Stark shift of hexafluoroacetone at 200 kV/cm

Treat hexafluoroacetone (SMILES O=C(C(F)(F)F)C(F)(F)F) as a rigid rotor with principal axes a, b and c, ignoring nuclear spin. Its calculated dipole (B3LYP/def2-SVPD) is 0.5 D along the b axis. With no angular momentum about the field, a state is a function of the field's direction n = (x, y, z) in the frame (a, b, c). In GHz, with its rounded rotational constants, a coupling of 0.5034 per D·kV/cm and L = −i n×∇ on the unit sphere,

H = 2.17 L_x² + 1.03 L_y² + 0.932 L_z² − 50.3y.

Bound its lowest eigenvalue E, and how well 200 kV/cm orients the dipole. All claims are about this model, not about experiment.

Bounds, including derived ones and any figure marked "at least", are rounded outwards (lower ones down, upper ones up). Gaps and percentages come from the printed bounds.

The field term alone gives E ≥ −50.3. To use the kinetic energy, take Barta's bound E ≥ min Hψ/ψ with ψ = exp(k·n). The linear part of this local energy is (3.102k_y − 50.3)y, when k_x = k_z = 0, and the rest is −2.17(n×k)_x² − 1.03(n×k)_y² − 0.932(n×k)_z². Cancelling the linear part, with k ≈ (0, 16.2, 0), proves E ≥ −571, worse than before. The better choice k = (0, 3.2, 0) has

Hψ/ψ ≈ −40.374y − 9.544x² − 22.221z².

Add 22.23(x² + y² + z² − 1), which is zero, and complete the squares:

12.69x² + 22.23(y − 0.9081)² + 0.0092z² − 40.561.

Done in exact fractions, this gives E ≥ −40.57.

From above, k = (0, 4, 0) has |⟨n⟩| = coth 2|k| − 1/(2|k|) = 0.875000, with |k| = 4.00000, and energy (0.875000/4.00000)(1.551·4² − 50.3·4). Hence E ≤ −38.58.

For a convergent ladder, keep the spherical harmonics up to J, and within the rest replace the field term by its minimum, −50.3. That lowers H and leaves only shell J + 1 coupled; higher shells lie above 0.932(J + 2)(J + 3) − 50.3. At J = 0 the coupled levels solve E = −50.3²/[3(−47.20 − E)], the rest of shell 1 lies at −48.34 and −47.10, and the bound is the least of all these.

J | lower | Ritz (upper) | gap/|E| | time
0 | −62 | 0 | 160% | 4 ms
1 | −57 | −27 | 77% | 4 ms
2 | −51 | −35 | 41% | 6 ms
3 | −43.7 | −38.0 | 15% | 6 ms
4 | −39.27 | −38.64 | 1.6% | 7 ms
5 | −38.797 | −38.754 | 0.11% | 10 ms
6 | −38.7707 | −38.7679 | 0.0072% | 10 ms
7 | −38.76932 | −38.76917 | 0.00039% | 10 ms
8 | −38.769251 | −38.769245 | 1.5×10⁻⁵% | 20 ms
9 | −38.769249 | −38.769248 | 2.6×10⁻⁶% | 20 ms

So the exponentials miss E by 4.6% from below and 0.49% from above, and the ladder passes them at J = 4 and J = 4. Second-order perturbation theory, −(50.3²/3.102)/3 = −272, is too low by at least 230. Harmonic libration about the field, with quanta 9.683 and 14.78, gives half their sum less 50.3, or −38.07, too high by at least 0.69.

E is concave in the field, and its slope against the relative field is −50.3⟨cos⟩, for the angle between dipole and field. At 198 and 202 kV/cm it is at least −38.32765 and −39.21116, against at most −38.76924 midway. So (−38.32765 + 38.76924)/0.01 ≤ 50.3⟨cos⟩ ≤ (−38.76924 + 39.21116)/0.01, and for hexafluoroacetone ⟨cos⟩ lies in [0.87791, 0.87857]. The next eigenvalue of this H, 1.962 above E without a field, lies in [−29.27408, −29.27406] by the last row's matrices, which is 9.49516 to 9.49519 above it.

Gaps and ratios use the printed bounds unless stated. Intermediate decimals and uncertified values are each rounded from full precision. The comparisons with E use the table's best bounds, which are tighter than the worked exponentials'.